Two-dimensional He₂³⁺ at a bond length of 5, odd in x and z: a moment bootstrap for the energy, and which identities to add

An electron moves in the xz plane around two fixed nuclei on the z axis: A, of charge 2, at z = −2.5, and B, of charge 2, at z = 2.5. Its distances are a from A and b from B. E is the lowest level that is odd in x and z. In atomic units, without the constant Coulomb energy between A and B,
  H = −∇²/2 + V, with V = −2/a − 2/b.
A large variational calculation gives E ≈ −1.270119 (computed), and the continuum for this symmetry starts at 0. The task is to prove a lower bound without a basis set.

The configurations are |a − b| ≤ 5 ≤ a + b. Let c = (a² + b² − 25)/(2ab), the cosine of the angle between the directions to A and B. Also z = (a² − b²)/10. The lowest state is unique and has no nodes beyond those that its symmetry forces, so it is χ times a function of a and b that is symmetric in a and b, where χ = xz. As ∇²χ = 0, ∇²(χf) = χΔf, where Δf = ∇²f + 2∇χ·∇f/χ. Then
  |∇a|² = 1, |∇b|² = 1, ∇a·∇b = c, Δa = 5/(az) + 5/a, Δb = 5/b − 5/(bz).

Let ψ be the lowest state, ⟨X⟩ the mean of X with weight |ψ|², and g = ∇ ln(ψ/χ). For any function f, ⟨f(H − E)⟩ = 0, which after integrating by parts reads
  ⟨f|g|²/2 + f(V − E) − Δf/4⟩ = 0.
For any vector field Y, integrating by parts gives
  ⟨Y·g + div Y/2⟩ = 0,
where div includes the weight |χ|², so that div(h∇v) = ∇h·∇v + hΔv. Here Y and ∇f must stay bounded near the charges, have no jumps, and grow at most like a power, so that no boundary term is left. The bootstrap keeps a few of these identities, forgets that they come from a wave function, and allows any probability distribution of the configuration and of g that satisfies them. The bound is the lowest energy of any allowed distribution. An identity that this distribution already satisfies can't improve it alone. One that it violates may not either, if other distributions tie with it. To prove a bound, add the identities with multipliers, so that f and Y become sums. Completing the square in g gives
  ⟨f(V − E) − Δf/4 + div Y/2 − |Y|²/(2f)⟩ ≤ 0, provided that f ≥ 0.
So if the function in these brackets is nowhere negative with E₀ in place of E, then (E − E₀)⟨f⟩ ≥ 0, and E ≥ E₀. “Proved” means that this was verified rigorously for all configurations by Bernstein subdivision. Proved bounds are rounded down, and the gaps and their percentages come from the bounds and E as printed. Limits are for ε → 0⁺, and a vanishing probability can still add to a mean that is large there. The distributions are rounded, so they meet even the kept identities only to within about 3% of their terms.

Each round scans a list of 16 simple identities for single additions, taking each f with its matching Y. It also looks for groups, by adding all the identities up to some degree and, if they gain, dropping the least useful in turn. It sets aside additions that gain too little, are numerically doubtful, or would bring more than 6 new identities or 17 in all. Of the rest it keeps the one with the largest estimate of ln(old gap/new gap)/(n + 1), even if another has a better bound. Here n is the number of identities added, and the gap is to the computed E. Any other additions shown are picked afterwards, and only if their bounds are worse and don't nearly tie. The tests on the distributions also come afterwards, and play no part in the choice.

Start with (1) and (2):
  (1) f = 1: ⟨|g|²⟩/2 − 2⟨1/a⟩ − 2⟨1/b⟩ − E = 0.
  (2) Y = ∇a + ∇b: ⟨∇a·g⟩ + ⟨∇b·g⟩ + 5⟨1/(az)⟩/2 − 5⟨1/(bz)⟩/2 + 5⟨1/a⟩/2 + 5⟨1/b⟩/2 = 0.
With f = 1 and Y = 1.34∇a + 1.34∇b, E ≥ −3.6 is proved, which leaves a gap of 2.3 to the computed E.
The allowed distribution with the lowest energy is about this one (computed), which no wave function has:
  probability 1 at a = 1/ε + 5, b = 1/ε (far away, on the axis, on the side of B), with g = −1.34∇a − 1.34∇b
  probability 3.6ε at a = 5 + ε, b = ε (at B), with g = −1.34∇a − 1.34∇b

Round 1. Some of the candidate identities, tested on this distribution with E = −3.6:
  (3) f = a²b + ab²: ⟨(a²b + ab²)|g|²⟩/2 + 5⟨a²/(bz)⟩/4 + 5⟨a/z⟩/2 − 5⟨b²/(az)⟩/4 − 5⟨b/z⟩/2 − 5⟨a²/b⟩/4 − ⟨a(3 + c)⟩ − 5⟨b²/a⟩/4 − ⟨b(3 + c)⟩ − 2⟨a²⟩ − 4⟨ab⟩ − 2⟨b²⟩ − E⟨a²b + ab²⟩ = 0.
    Here the left side tends to +∞.
  (4) Y = a²b∇b + ab²∇a: ⟨ab²∇a·g⟩ + ⟨a²b∇b·g⟩ − 5⟨a²/z⟩/2 + 5⟨b²/z⟩/2 + 3⟨a²⟩ + 3⟨b²⟩ + 2⟨abc⟩ = 0.
    Here the left side tends to −∞.
  (5) Y = a²b∇a + ab²∇b: ⟨a²b∇a·g⟩ + ⟨ab²∇b·g⟩ + 7⟨ab⟩ + ⟨a²c⟩/2 + ⟨b²c⟩/2 = 0.
    Here the left side tends to −∞.
  (6) f = a + b: ⟨(a + b)|g|²⟩/2 − 5⟨1/(az)⟩/4 + 5⟨1/(bz)⟩/4 − 5⟨1/a⟩/4 − 5⟨1/b⟩/4 − 4 − 2⟨a/b⟩ − 2⟨b/a⟩ − E⟨a + b⟩ = 0.
    Here the left side tends to +∞.
  (7) Y = a∇b + b∇a: ⟨b∇a·g⟩ + ⟨a∇b·g⟩ − 5⟨a/(bz)⟩/2 + 5⟨b/(az)⟩/2 + 5⟨a/b⟩/2 + 5⟨b/a⟩/2 + ⟨c⟩ = 0.
    Here the left side tends to −∞.
  (8) f = ab: ⟨ab|g|²⟩/2 + 5⟨a/(bz)⟩/4 − 5⟨b/(az)⟩/4 − 5⟨a/b⟩/4 − 5⟨b/a⟩/4 − 2⟨a⟩ − 2⟨b⟩ − ⟨c⟩/2 − E⟨ab⟩ = 0.
    Here the left side tends to +∞.
  (9) Y = ab∇a + ab∇b: ⟨ab∇a·g⟩ + ⟨ab∇b·g⟩ − 5⟨a/z⟩/2 + 5⟨b/z⟩/2 + ⟨a(6 + c)⟩/2 + ⟨b(6 + c)⟩/2 = 0.
    Here the left side tends to −∞.
Adding identities to those kept so far would give (computed):
  (3), (4) and (5): E ≥ −1.90
  (6) and (7): E ≥ −1.33
  (8) and (9): E ≥ −2.72
Keep (6) and (7). Leaving one of them out would give, for example (computed):
  (6) alone: E ≥ −2.69
With f = 1 + 5.7a + 5.7b and Y = (12.7 + 7b)∇a + (12.7 + 7a)∇b, E ≥ −1.335 is proved, which leaves a gap of 0.065.
The allowed distribution with the lowest energy is about this one (computed), which no wave function has:
  probability 0.6 at a = 6.1, b = 1.1 (on the axis, on the side of B), with g = −0.485∇a − 1.32∇b
  probability 0.4 at a = 4.15, b = 0.85 (between A and B, on the side of B), with g = −0.632∇a − 1.42∇b

Round 2. Some of the candidate identities, tested on this distribution with E = −1.335:
  (10) f = a² + b²: ⟨(a² + b²)|g|²⟩/2 − 6 − 2⟨a²/b⟩ − 2⟨a⟩ − 2⟨b²/a⟩ − 2⟨b⟩ − E⟨a² + b²⟩ = 0.
    Here the left side is 39.8 − 6.0 − 56.8 − 10.6 − 0.4 − 2.0 + 40.4 ≈ 4.4.
  (11) Y = a²∇b + b²∇a: ⟨b²∇a·g⟩ + ⟨a²∇b·g⟩ − 5⟨a²/(bz)⟩/2 + 5⟨b²/(az)⟩/2 + 5⟨a²/b⟩/2 + 5⟨b²/a⟩/2 + ⟨ac⟩ + ⟨bc⟩ = 0.
    Here the left side is −1.1 − 45.7 − 26.4 + 0.2 + 71.0 + 0.5 + 2.0 + 0.3 ≈ 0.8.
  (12) Y = a²∇a + b²∇b: ⟨a²∇a·g⟩ + ⟨b²∇b·g⟩ + 5⟨a/z⟩/2 − 5⟨b/z⟩/2 + 7⟨a⟩/2 + 7⟨b⟩/2 = 0.
    Here the left side is −34.9 − 1.5 + 5.1 − 1.0 + 18.6 + 3.5 ≈ −10.2.
  (3) as above.
    Here the left side is 49.4 + 13.2 + 5.1 − 0.09 − 1.0 − 35.5 − 18.0 − 0.2 − 3.3 − 58.4 − 21.7 − 2.0 + 48.1 ≈ −24.4.
  (5) as above.
    Here the left side is −39.7 − 8.9 + 38.1 + 7.7 + 0.2 ≈ −2.6.
  (13) f = a³ + b³: ⟨(a³ + b³)|g|²⟩/2 − 15⟨a/z⟩/4 + 15⟨b/z⟩/4 − 21⟨a⟩/4 − 21⟨b⟩/4 − 2⟨a³/b⟩ − 2⟨a²⟩ − 2⟨b³/a⟩ − 2⟨b²⟩ − E⟨a³ + b³⟩ = 0.
    Here the left side is 232 − 8 + 1 − 28 − 5 − 315 − 58 − 0.4 − 2 + 221 ≈ 38.
  (14) Y = a³∇b + b³∇a: ⟨b³∇a·g⟩ + ⟨a³∇b·g⟩ − 5⟨a³/(bz)⟩/2 + 5⟨b³/(az)⟩/2 + 5⟨a³/b⟩/2 + 5⟨b³/a⟩/2 + 3⟨a²c⟩/2 + 3⟨b²c⟩/2 = 0.
    Here the left side is −1 − 268 − 137 + 0.2 + 394 + 0.5 + 23 + 0.7 ≈ 12.
  (15) Y = a³∇a + b³∇b: ⟨a³∇a·g⟩ + ⟨b³∇b·g⟩ + 5⟨a²/z⟩/2 − 5⟨b²/z⟩/2 + 4⟨a²⟩ + 4⟨b²⟩ = 0.
    Here the left side is −223 − 2 + 26 − 0.9 + 117 + 4 ≈ −79.
  (4) as above.
    Here the left side is −7.0 − 48.9 − 25.9 + 0.9 + 87.6 + 3.0 + 5.2 ≈ 14.9.
  (16) Y = a∇a + b∇b: ⟨a∇a·g⟩ + ⟨b∇b·g⟩ + 6 = 0.
    Here the left side is −5.30 − 1.46 + 6.00 ≈ −0.76.
Adding identities to those kept so far would give (computed):
  (10), (11) and (12): E ≥ −1.284
  (13), (14) and (15): E ≥ −1.288
  (16): E ≥ −1.305
  (3), (4) and (5): E ≥ −1.282
Keep (3), (4) and (5). Leaving one of them out would give, for example (computed):
  (3) and (5) alone: no gain (meaning under about 1% of what is left to gain)
  (3) and (4) alone: no gain
With f = 1 + 0.358a + 0.358b and Y = (1.404 + 0.5b − 0.011a²b + 0.011ab²)∇a + (1.404 + 0.5a + 0.011a²b − 0.011ab²)∇b, E ≥ −1.2829 is proved, which leaves a gap of 0.013.

Round 3. Adding identities to those kept so far would give (computed):
  (16): no gain
  (11): E ≥ −1.2815
  (8) and (9): E ≥ −1.2770
  (10), (11) and (12): E ≥ −1.2814
Keep (8) and (9). Leaving one of them out would give, for example (computed):
  (9) alone: E ≥ −1.2820
  (8) alone: E ≥ −1.2805
With f = 1 + 1.043a + 1.043b − 0.34ab + 0.0132a²b + 0.0132ab² and Y = (2.88 + 1.05b − 0.2ab + 0.011a²b + 0.008ab²)∇a + (2.88 + 1.05a − 0.2ab + 0.008a²b + 0.011ab²)∇b, E ≥ −1.2773 is proved, which leaves a gap of 0.0072.

Round 4. Adding identities to those kept so far would give (computed):
  (12): no gain
  (15): E ≥ −1.2769
  (10), (11) and (12): E ≥ −1.2740
  (11): E ≥ −1.2756
  (16): no gain
Keep (10), (11) and (12). Leaving one of them out would give, for example (computed):
  (10) and (12) alone: E ≥ −1.2741
With f = 1 + 1.6704a + 1.6704b − 0.03a² − 0.55ab − 0.03b² + 0.01536a²b + 0.01536ab² and Y = (4.192 + 1.236b + 0.002a² − 0.3ab + 0.03b² + 0.011a²b − 0.0001ab²)∇a + (4.192 + 1.236a + 0.03a² − 0.3ab + 0.002b² − 0.0001a²b + 0.011ab²)∇b, E ≥ −1.2741 is proved, which leaves a gap of 0.0040.
One more round was tried, but did not end in a better proved bound.

With 12 identities, the gap is 0.17% of the first one, and 0.31% of the binding energy.